Order of two Bloch levels at R in a tetragonal lattice with space group P4₂/m

A particle in the infinite continuum has H = −∇² + V, with

V = C₁ − 0.3 C₂
C₁ = cos x cos z − cos y cos z
C₂ = cos(2x − y) + cos(x + 2y)

The coordinates are the phases bᵢ·r of the cell's reciprocal basis, so ∇² = ∂x² + ∂y² + 1.5∂z², with energies in units of ħ²b₁²/2m. Reciprocal vectors G = (h, j, l) have integer entries, and |G|² = h² + j² + 1.5l².

At Bloch vector k = (1/2, 0, 1/2), sector A is even under (x, y, z) → (x, y, −z), and odd under (−x, −y, −z). Sector B is odd under (−x, −y, z) and (x, y, −z). Bound their lowest levels, E_A and E_B, and Δ = E_B − E_A.

Bounds are rounded outwards (lower ones down, upper ones up), and each term in a sum's upper bound is rounded up. Percentages, and bounds on Δ for this V, come from the printed numbers.

Term by term V ≥ −(1×2 + 0.3×2) = −2.6, and subdividing the cell proves V ≥ v = −2.07.

Sector A has symmetrized waves of kinetic energy 0.625, 1.625, 1.625, …, of which twelve are needed.

function | kinetic energy t | mean square
f₁ = sin(x/2) cos(z/2) | 0.625 | 1/4
f₂ = sin(x/2 + y) cos(z/2) | 1.625 | 1/4
f₃ = sin(x/2 − y) cos(z/2) | 1.625 | 1/4
f₄ = sin(3x/2) cos(z/2) | 2.625 | 1/4
f₅ = sin(3x/2 − y) cos(z/2) | 3.625 | 1/4
f₆ = sin(x/2) cos(3z/2) | 3.625 | 1/4
f₇ = sin(x/2 + 2y) cos(z/2) | 4.625 | 1/4
f₈ = sin(x/2 + y) cos(3z/2) | 4.625 | 1/4
f₉ = sin(x/2 − y) cos(3z/2) | 4.625 | 1/4
f₁₀ = sin(3x/2) cos(3z/2) | 5.625 | 1/4
f₁₁ = sin(3x/2 + 2y) cos(z/2) | 6.625 | 1/4
f₁₂ = sin(5x/2 − y) cos(z/2) | 7.625 | 1/4

C₁f₁ = −(1/4) f₁ − (1/4) f₂ − (1/4) f₃ + (1/4) f₄ − (1/4) f₆ − (1/4) f₈ − (1/4) f₉ + (1/4) f₁₀
C₂f₁ = −(1/2) f₅ − (1/2) f₇ + (1/2) f₁₁ + (1/2) f₁₂
Vf₁ = −0.25 f₁ − 0.25 f₂ − 0.25 f₃ + 0.25 f₄ + 0.15 f₅ − 0.25 f₆ + 0.15 f₇ − 0.25 f₈ − 0.25 f₉ + 0.25 f₁₀ − 0.15 f₁₁ − 0.15 f₁₂

So f₁ has energy θ = 0.625 − 0.25 = 0.375, and squared couplings (after normalization) w₂ = 0.25² = 0.0625, w₃ = 0.25² = 0.0625, w₄ = 0.25² = 0.0625, w₅ = 0.15² = 0.0225, w₆ = 0.25² = 0.0625, w₇ = 0.15² = 0.0225, w₈ = 0.25² = 0.0625, w₉ = 0.25² = 0.0625, w₁₀ = 0.25² = 0.0625, w₁₁ = 0.15² = 0.0225 and w₁₂ = 0.15² = 0.0225. W = V − v is nonnegative with mean 1.82 in f₁, so Cauchy–Schwarz gives W ≥ |Wf₁⟩⟨Wf₁|/⟨f₁, Wf₁⟩ (Aronszajn). This rank-one term lifts the lowest level of −∇² + v from −1.445 to at least E, for any E between that and the next level, −0.445, at which Σ w/(t + v − E) ≤ 1.82²/(E + 1.445) − 1.82. At E = −0.53 the left side is 0.125/0.085 + 0.0625/1.085 + 0.085/2.085 + 0.1475/3.085 + 0.0625/4.085 + 0.0225/5.085 + 0.0225/6.085 ≤ 1.471 + 0.058 + 0.041 + 0.048 + 0.016 + 0.005 + 0.004 = 1.643 and the right is at least 1.8, so E_A ≥ −0.53. V averages 0.15 in f₂, so f₁ + u f₂ has energy (0.375 − 0.5 u + 1.775 u²)/(1 + u²), and u = 0.17 gives E_A ≤ 0.34.

Sector B starts at t = 0.625, 1.625, 1.625, …, of which twelve are needed.

function | t | mean square
g₁ = sin(x/2) sin(z/2) | 0.625 | 1/4
g₂ = sin(x/2 + y) sin(z/2) | 1.625 | 1/4
g₃ = sin(x/2 − y) sin(z/2) | 1.625 | 1/4
g₄ = sin(3x/2) sin(z/2) | 2.625 | 1/4
g₅ = sin(3x/2 − y) sin(z/2) | 3.625 | 1/4
g₆ = sin(x/2) sin(3z/2) | 3.625 | 1/4
g₇ = sin(x/2 + 2y) sin(z/2) | 4.625 | 1/4
g₈ = sin(x/2 + y) sin(3z/2) | 4.625 | 1/4
g₉ = sin(x/2 − y) sin(3z/2) | 4.625 | 1/4
g₁₀ = sin(3x/2) sin(3z/2) | 5.625 | 1/4
g₁₁ = sin(3x/2 + 2y) sin(z/2) | 6.625 | 1/4
g₁₂ = sin(5x/2 − y) sin(z/2) | 7.625 | 1/4

C₁g₁ = (1/4) g₁ + (1/4) g₂ + (1/4) g₃ − (1/4) g₄ − (1/4) g₆ − (1/4) g₈ − (1/4) g₉ + (1/4) g₁₀
C₂g₁ = −(1/2) g₅ − (1/2) g₇ + (1/2) g₁₁ + (1/2) g₁₂
Vg₁ = 0.25 g₁ + 0.25 g₂ + 0.25 g₃ − 0.25 g₄ + 0.15 g₅ − 0.25 g₆ + 0.15 g₇ − 0.25 g₈ − 0.25 g₉ + 0.25 g₁₀ − 0.15 g₁₁ − 0.15 g₁₂

Here θ = 0.625 + 0.25 = 0.875, and w₂ = 0.25² = 0.0625, w₃ = 0.25² = 0.0625, w₄ = 0.25² = 0.0625, w₅ = 0.15² = 0.0225, w₆ = 0.25² = 0.0625, w₇ = 0.15² = 0.0225, w₈ = 0.25² = 0.0625, w₉ = 0.25² = 0.0625, w₁₀ = 0.25² = 0.0625, w₁₁ = 0.15² = 0.0225 and w₁₂ = 0.15² = 0.0225. Now W has mean 2.32, and E = −0.49 lies between −1.445 and −0.445. The sum is 0.125/0.045 + 0.0625/1.045 + 0.085/2.045 + 0.1475/3.045 + 0.0625/4.045 + 0.0225/5.045 + 0.0225/6.045 ≤ 2.778 + 0.060 + 0.042 + 0.049 + 0.016 + 0.005 + 0.004 = 2.954, against 2.32²/0.955 − 2.32 ≥ 3.316, so E_B ≥ −0.49. V averages 0.15 in g₂, so g₁ + u g₂ has energy (0.875 + 0.5 u + 1.775 u²)/(1 + u²), and u = −0.26 gives E_B ≤ 0.82.

So far −0.83 ≤ Δ ≤ 1.35, which leaves the order open. Now let P project on a sector's n functions of least kinetic energy, listed above or not. Ritz's upper bound ignores the rest. Schur's lower bound keeps the couplings to them, but lowers V to −2.07 among them. Aronszajn's lowers W = V + 2.07 ≥ 0 to WP(PWP)⁻¹PW, and also bounds the second level, which Temple's inequality needs.

sector | n | Ritz (upper) | Schur | Aronszajn | Temple | (upper − best lower)/splitting | time
A | 1 | 0.38 | −0.60 | −0.53 | no bound | 170% | 4 ms
A | 3 | 0.27 | −0.06 | −0.01 | −1.04 | 52% | 4 ms
A | 7 | 0.182 | 0.069 | 0.081 | −0.097 | 19% | 4 ms
A | 17 | 0.1209 | 0.1121 | 0.1125 | 0.0784 | 1.6% | 6 ms
A | 41 | 0.11429 | 0.11403 | 0.11404 | 0.11199 | 0.047% | 9 ms
A | 91 | 0.1140708 | 0.1140687 | 0.1140687 | 0.1140383 | 0.00039% | 20 ms
B | 1 | 0.88 | −0.55 | −0.49 | no bound | 256% | 5 ms
B | 3 | 0.77 | 0.31 | 0.35 | −3.61 | 79% | 5 ms
B | 7 | 0.702 | 0.608 | 0.616 | 0.289 | 16% | 5 ms
B | 17 | 0.6533 | 0.6468 | 0.6469 | 0.5978 | 1.2% | 6 ms
B | 41 | 0.64869 | 0.64846 | 0.64847 | 0.64485 | 0.041% | 9 ms
B | 91 | 0.6484980 | 0.6484963 | 0.6484963 | 0.6484489 | 0.00032% | 21 ms

Hence 0.5344255 ≤ Δ ≤ 0.5344293, and A is lower. Among all the levels at this k (uncertified), E_A is band 1 and E_B is band 3.

First-order perturbation theory gives Δ = 0.5. Second order gives 0.375 − 0.125/1 − 0.0625/2 − 0.085/3 − 0.1475/4 − 0.0625/5 − 0.0225/6 − 0.0225/7 ≈ 0.134 for A, which is provably too high, by about 3.7% of |Δ|. For B it gives 0.875 − 0.125/1 − 0.0625/2 − 0.085/3 − 0.1475/4 − 0.0625/5 − 0.0225/6 − 0.0225/7 ≈ 0.634, which is provably too low, by about 2.7% of |Δ|.

With λV in place of V, second order predicts Δ ≈ 0.5 λ.

λ | predicted | certified Δ
−1 | −0.500 | [−0.555, −0.554]
0.25 | 0.125 | [0.125, 0.126]
0.5 | 0.250 | [0.256, 0.257]
1 | 0.500 | [0.534, 0.535]
2 | 1.00 | [1.01, 1.02]
4 | 2.00 | [1.46, 1.47]